The order of the levels of the Cornell potential for bottom–charm mesons

In the continuum in three dimensions, H = −0.4∇² + V(r), in GeV and GeV⁻¹, for a reduced mass of 1.25, with V(r) = −0.6/r + 0.2r. A level's label starts with its number of radial nodes plus one. In what order do the lowest levels come, and how short a proof does each step have?

Bounds are rounded outwards (lower ones down, upper ones up), and each staircase's heights away from the curve that it bounds, sometimes with an extra margin. Gaps between levels come from the printed numbers.

At a fixed energy ε, w = √r times the radial function obeys w″ = Qw in the variable ln r, with Q = (ℓ + ½)² + 2.5r²(V − ε). By Sturm's theorem its zeros count the sector's levels below ε, and raising Q can only remove zeros. So a staircase above Q can prove that one level is below ε, and a staircase below Q that the next is above. The table lists consecutive levels from a validated integration, with the running number of states, not counting spin. It then gives the uncertified kinetic energy, the gap to the next level, between the middles of their intervals and relative to the lower one's kinetic energy, a separating ε, and the fewest steps found for the two staircases, with at most 60 each and round radii.

level | E between | states | ⟨T⟩ | gap | ε | steps
1s | 0.0863 and 0.0864 | 1 | 0.449 | 110% | 0.4 | 5 + 3
1p | 0.5809 and 0.5810 | 4 | 0.387 | 37% | 0.65 | 12 + 18
2s | 0.7255 and 0.7256 | 5 | 0.463 | 33% | 0.83 | 16 + 9
1d | 0.8766 and 0.8767 | 10 | 0.428 | 35% | 0.95 | 9 + 13
2p | 1.0244 and 1.0245 | 13 | 0.486 | 19% | 1.07 | 28 + 7
1f | 1.1159 and 1.1160 | 20 | 0.480 | 7.7% | – | none found
3s | 1.1530 and 1.1531 | 21 | 0.551 | 19% | 1.22 | 33 + 26
2d | 1.2555 and 1.2556 | 26 | 0.531 | 13% | 1.29 | 32 + 9
1g | 1.3264 and 1.3265 | 35 | 0.533 | – | – | –

Two of these pairs of staircases are written out below. On a step of height ±k², let a be k times its length in ln r. Then y = w′/w becomes k(y + k tanh a)/(k + y tanh a) for +k², and k(y − k tan a)/(k + y tan a) for −k². A finite first step starts w at y = k, and the last step adds a zero if it's entered with y < −k. A wall is an infinitely high step, which starts w at zero or ends the count. Each row gives the radius where a step ends, its height (proved in interval arithmetic), a, the new y and the zeros so far. The proof itself uses unrounded a and y.

For 2s < 0.83, Q = 0.25 − 1.5r − 2.075r² + 0.5r³, and a staircase above Q must give at least two zeros:
r | height | a | y | zeros
0.155 | 0.26 | – | 0.5099 | 0
0.28 | −0.03 | 0.1024 | 0.3778 | 0
0.39 | −0.32 | 0.1874 | 0.2401 | 0
0.52 | −0.62 | 0.2265 | 0.05475 | 0
0.68 | −1.02 | 0.2709 | −0.2224 | 0
0.85 | −1.57 | 0.2796 | −0.6134 | 0
1.05 | −2.21 | 0.3141 | −1.266 | 0
2.1 | −3.03 | 1.207 | 6.423 | 1
2.5 | −7.42 | 0.4749 | 2.270 | 1
3.6 | −8.65 | 1.072 | −1.296 | 1
4 | −6.94 | 0.2776 | −2.380 | 1
4.5 | −2.95 | 0.2023 | −3.818 | 1
5 | 3.38 | 0.1937 | −5.751 | 1
5.6 | 14.59 | 0.4329 | −10.86 | 1
7.4 | 78.14 | 2.464 | 10.18 | 2
∞ | wall | – | – | 2

For 1d > 0.83, Q = 6.25 − 1.5r − 2.075r² + 0.5r³, and a staircase below Q must give no zeros:
r | height | a | y | zeros
1.2 | 2.32 | – | 1.523 | 0
1.6 | 0.58 | 0.2191 | 1.179 | 0
1.95 | −0.86 | 0.1835 | 0.8147 | 0
2.35 | −2.25 | 0.2799 | 0.3318 | 0
4 | −3.45 | 0.9879 | −1.956 | 0
4.6 | −0.96 | 0.1369 | −2.884 | 0
5.4 | 4.11 | 0.3251 | −4.062 | 0
8.1 | 16.37 | 1.641 | −4.502 | 0
∞ | 123.67 | – | k ≈ 11.12 | 0

For 1d < 0.95, Q = 0.125(50 − 12r − 19r² + 4r³), and a staircase above Q must give at least one zero:
r | height | a | y | zeros
1.35 | 6.26 | – | 2.502 | 0
1.9 | 1.13 | 0.3633 | 1.579 | 0
2.35 | −1.74 | 0.2804 | 0.8915 | 0
2.85 | −3.9 | 0.3810 | 0.08516 | 0
4 | −5.74 | 0.8121 | −2.354 | 0
4.6 | −2.23 | 0.2087 | −4.009 | 0
5.3 | 6.03 | 0.3478 | −7.020 | 0
6.6 | 36.65 | 1.328 | 236.2 | 1
∞ | wall | – | – | 1

For 2p > 0.95, Q = 0.125(4r − 3)(−6 − 4r + r²), and a staircase below Q must give at most one zero:
r | height | a | y | zeros
0.49 | 1 | – | 1.000 | 0
0.72 | 0.1 | 0.1217 | 0.7508 | 0
0.93 | −0.8 | 0.2289 | 0.4537 | 0
1.15 | −1.9 | 0.2927 | 0.03484 | 0
1.35 | −2.9 | 0.2731 | −0.4395 | 0
1.6 | −4.2 | 0.3482 | −1.283 | 0
1.85 | −5.5 | 0.3405 | −2.623 | 0
2.15 | −7 | 0.3976 | −6.397 | 0
4.4 | −10.7 | 2.343 | −1.008 | 1
4.9 | −7.8 | 0.3006 | −2.110 | 1
5.5 | −3.4 | 0.2130 | −3.335 | 1
6.3 | 5.3 | 0.3126 | −4.699 | 1
∞ | 23.5 | – | k ≈ 4.848 | 1